Cutting an acyclic C₇H₉ non-Kekulé triradical into fragments: lower bounds in the extended Hubbard model

The molecule is C₇H₉, with the SMILES [CH2]C(=C)C=C([CH2])[CH2]. Its seven carbons, numbered in that order, have one π orbital each, and the six bonds are 1–2–3, 4–5–6, 2–4 and 5–7. The Hamiltonian is H = −t Σ hᵢⱼ + U Σ nᵢ↑nᵢ↓ + V Σ (nᵢ − 1)(nⱼ − 1), where hᵢⱼ = Σσ (c†ᵢσ cⱼσ + h.c.) hops along a bond. Here t = 1, U = 3 and V = 0.5 on the bonds, so energies are in units of t.

We bound E₀, the lowest energy of this finite lattice model with seven π electrons, using interacting pieces of at most five atoms.

Bounds are rounded outwards (lower ones down, upper ones up). Gaps and percentages come from the printed numbers.

From above, the best determinant found, with Sᶻ = 3/2, gives −3.852 and a Lanczos vector of spin 3/2 over 1225 determinants gives E₀ ≤ −4.154, with a hopping energy of −6.13. For a lower bound, put xᵢ = nᵢ − 1 and qᵢ = xᵢ²/2. Since Σxᵢ = 0, the on-site terms equal 3Σqᵢ. If H is cut into pieces, E₀ is at least the sum of their lowest eigenvalues, each taken over all electron numbers N and spins S (Anderson's bound).

Start with the stars (an atom and its neighbours). A piece that lies inside a larger one is dropped. Each term is shared equally among those of the three pieces that contain it. Like pieces share a row.

piece | how many | N, S | energy ≥
−(h₁₂ + h₂₃) − (1/2)h₂₄ + 3(q₁ + q₃) + (3/2)q₂ + q₄ + (1/2)(x₁x₂ + x₂x₃) + (1/4)x₂x₄ | 2 | 4, 1 | −2.0326
−(1/2)(h₂₄ + h₄₅) + (3/2)(q₂ + q₅) + q₄ + (1/4)(x₂x₄ + x₄x₅) | 1 | 3, 1/2 | −0.8916

So E₀ ≥ −2×2.0326 − 0.8916 = −4.9568. The pieces' ground states disagree: ⟨h₂₄⟩ is 0.67 in {1, 2, 3, 4} but 1.27 in {2, 4, 5} (the symmetry-averaged trial state has 0.92), and ⟨q₄⟩ is 0.041 in {1, 2, 3, 4} but 0.168 in {2, 4, 5} (the trial state has 0.116). Moving a little of a term to the piece where it contributes the higher energy raises the sum.

The next table tunes the shares, then adds a free-electron piece that spans the whole graph (its minimum is −Σ|one-electron levels|), and then lets overlapping pieces trade terms Sᵢ·Sⱼ, xᵢxⱼ and longer hops that cancel in the sum.

pieces | how many | atoms in each | equal | tuned | free piece | trades | gap/hopping energy | seconds
bonds | 6 | 2 | −8.864 | −8.823 | −6.131 | −6.131 | 32% | 0.3
stars | 3 | 3–4 | −4.957 | −4.414 | −4.414 | −4.364 | 3.4% | 0.8
connected triples | 7 | 3 | −5.774 | −5.483 | −5.255 | −5.252 | 18% | 0.8
connected sets of four | 6 | 4 | −5.853 | −4.408 | −4.408 | −4.284 | 2.1% | 1.4
bonds with all their neighbours | 2 | 5 | −5.069 | −4.237 | −4.237 | −4.205 | 0.83% | 1.1

For the bonds with all their neighbours, the three steps remove 91%, 0% and 3% of the equal shares' gap.

Here is a whole certificate on the bonds with all their neighbours, with the shares from the column “trades” rounded. One piece is left with no terms. Copies are images under the symmetries of H. A piece's slack is its mean in the symmetry-averaged trial state less its bound.

piece | copies | N, S | energy ≥ | slack
−(h₁₂ + h₂₃) − 0.73h₂₄ − 0.27h₄₅ + 3(q₁ + q₃) + 2.99q₂ + 1.5q₄ + 0.01q₅ + 0.5(x₁x₂ + x₂x₃) + 0.64x₂x₄ − 0.14x₄x₅ + 0.33S₂·S₄ − 0.33S₄·S₅ | 2 | 4, 1 or 6, 1 | −2.105 | 0.028

So E₀ ≥ −2×2.105 = −4.210. The best entry in the table of all the cuts gives −4.205 ≤ E₀ ≤ −4.154.